Levels of a harmonic trap with a soft Coulomb centre, bounded by its classical partition function

In the continuum in three dimensions, H = −½∇² + V(r) (ħ = 1, unit mass), with V(r) = r²/2 − 4/√(1 + r²). Bound the lowest level E for ℓ = 0, 1, 2, 3, 7, 8 and 10, from integrals of the Boltzmann factor e^(−tV). Errors, in brackets, are relative to the kinetic energy.

Bounds are rounded outwards (lower ones down, upper ones up). Errors come from the printed numbers, unless stated otherwise.

Dividing out r^ℓ makes each of these levels a ground state in D = 3 + 2ℓ dimensions. There the classical partition function is Z = cJ/(0.5t)^(D/2), with J = ∫r^(D−1) e^(−tV) dr and c = 2^(1−D)/Γ(D/2). Golden–Thompson gives e^(−tE) ≤ Z for every t (Symanzik's bound). One can instead bound the kinetic energy by the density's entropy (log-Sobolev), and then use Gibbs' variational principle. That raises the bound to E ≥ (D ln(e/2) − ln Z)/t, which is exact for an oscillator. For comparison, Hardy's inequality gives E ≥ min[V + 0.125(D − 2)²/r²]. From above, ψ = e^(−tV/2) has the energy ⟨V⟩ + 0.125t²⟨V′²⟩, where V′ = r + 4r/(1 + r²)^(3/2). Integrals are enclosed in interval arithmetic, and errors are measured from the middle of a validated node count's interval.

For ℓ = 0, D = 3, c = 1/(2√π) and −1.3562 < E < −1.3561, with a kinetic energy near 1.10.
- Hardy's inequality gives the minimum of V + 0.125/r², at r ≈ 0.50, so E ≥ −2.96 (146%).
- Symanzik, at t = 1.7: J ≈ 79.79 and ln Z ≈ 3.358, so E ≥ −1.98 (57%).
- Log-Sobolev, at t = 1.4: J ≈ 35.887, so tE is at least about 0.9206 − 2.8499, and E ≥ −1.379 (2.1%). Numerically, Gibbs' step causes 78% of the unrounded error.
- The trial state, at t = 1.3: ⟨V⟩ ≈ −2.3696 and ⟨V′²⟩ ≈ 5.15507, so E ≤ −1.280 (6.9%).

The log-Sobolev bound in the other sectors:
ℓ | c | t | J | ln Z | lower
1 | 1/(12√π) | 1.5 | 42.813 | 1.4188 | 0.076 (1.5%)
2 | 1/(120√π) | 1.6 | 89.610 | −0.0834 | 1.394 (0.94%)
3 | 1/(1680√π) | 1.7 | 261.35 | −1.7017 | 2.625 (0.55%)
7 | 1/(518918400√π) | 1.86 | 159361 | −8.04384 | 7.1292 (0.085%)
8 | 1/(17643225600√π) | 1.88 | 1185650 | −9.59236 | 8.2034 (0.059%)
10 | 1/(28158588057600√π) | 1.91 | 9.35995×10⁷ | −12.65720 | 10.3218 (0.031%)

The other two lower bounds, the trial state's upper bound, and the true level with its uncertified kinetic energy:
ℓ | Hardy | Symanzik | trial state | E between | ⟨T⟩
1 | −1.21 (79%) | −0.83 (56%) | 0.185 (5.1%) | 0.1002 and 0.1003 | 1.65
2 | 0.24 (55%) | 0.21 (56%) | 1.486 (3.3%) | 1.4141 and 1.4142 | 2.15
3 | 1.53 (42%) | 1.18 (55%) | 2.695 (2.1%) | 2.6395 and 2.6396 | 2.64
7 | 6.10 (23%) | 4.67 (54%) | 7.148 (0.33%) | 7.13306 and 7.13307 | 4.56
8 | 7.18 (20%) | 5.49 (54%) | 8.217 (0.21%) | 8.20639 and 8.20640 | 5.05
10 | 9.30 (17%) | 7.10 (53%) | 10.3299 (0.10%) | 10.32365 and 10.32366 | 6.03

Hardy beats Symanzik for ℓ = 2, 3, 7, 8 and 10, but never beats log-Sobolev here.